A Landau-level droplet of four spin-polarized fermions at L = 15 with dipolar repulsion: bounds from smaller clusters

Four spin-polarized fermions in the plane are restricted to one Landau level, with orbitals of angular momentum 0, 1, 2, … and total angular momentum L = 15, which leaves 18 states. A pair of relative angular momentum m (odd) has the energy V_m = 2(2m − 3)!!/(2m)!!, which is 1/r³ in the lowest level, scaled. Bound the least interaction energy E.

Bounds are rounded outwards (lower ones down, upper ones up), the certificate's constant down, and the first term of each S(x) up. Gaps come from the printed numbers.

The energy is Σ V_m n_m, where n_m ≥ 0 is the mean number of pairs with that m, so conditions on the n_m bound it from below. The m of the 6 pairs sum to 4/2 times the part of L that isn't in the centre of mass, so Σ m n_m ≤ 4·15/2 = 30, a mean m ≤ 5. The optimum, on the convex hull of V_m, is n₅ = 6, with V₅ = 7/128, so E ≥ 6·(7/128) → 0.32.

The guiding-centre structure factor at wave number √x is a mean square. Averaged over directions, that says S(x) = 2 exp(x/2) + Σ n_m L_m(x) ≥ 0, with Laguerre's L_m. With the first term rounded up, that optimum has S(0.7) ≈ 2.84 + 6·(−0.573) ≈ −0.6. Imposing it at 19 points up to x = 5 gives 0.42, at n₃ ≈ 1.73, n₅ ≈ 3.40 and n₉ ≈ 0.867 (rounded afterwards). The rounded certificate is V_m ≥ 0.261 − 0.0234 m + 0.156 L_m(0.7) for m = 1, 3, …, 15, so E ≥ 6·0.261 − 0.0234·30 − 0.156·2.84 ≥ 0.42.

Clusters give another bound. Let e_k(M) be the least energy of k particles with angular momentum M. Any k of the four have the same energy per pair as the whole, and a mean internal M ≤ 15(k − 1)/3, so the lower convex hull of e_k over all M ≤ 15 bounds that energy. Only M near the mean are listed, but the hull also takes in the others, bounded by diagonalization or by the hull for k − 1.
k = 3, mean M ≤ 10: for M = 5 to 15, e₃ ≥ 1.7856, 0.8276, 0.8276, 0.8276, 0.252, 0.252, 0.2473, 0.1508, 0.1508, 0.1508, 0.1009. The hull rests on M = 9 and 12, so E ≥ (6/3)·[(2/3)·0.252 + (1/3)·0.1508] ≥ 0.43.

From above, the best single configuration, in the orbitals 0, 4, 5, 6, has n₁, n₃, …, n₁₅ ≈ 1.26, 2.13, 0.72, 0.57, 0.86, 0.45, 0, 0 and, from all its unrounded n_m, E ≤ 1.62. Diagonalization gives 0.46, 2.78, 1.29, 0.61, 0.50, 0.31, 0.04, 0 and E ≤ 0.92, with one unit of L in the centre of mass.
bound | largest matrix | E ≥ | gap/0.92 | time
pairs | 1 | 0.32 | 65% | –
pairs and S(x) | 1 | 0.42 | 54% | 2 ms
k = 3 | 19 | 0.43 | 53% | 10 ms

For L = 12 to 17, the best of these methods, rerun at each L, put E in [0.88, 1.69], [0.63, 1.69], [0.48, 0.92], [0.43, 0.92], [0.39, 0.92], [0.34, 0.92].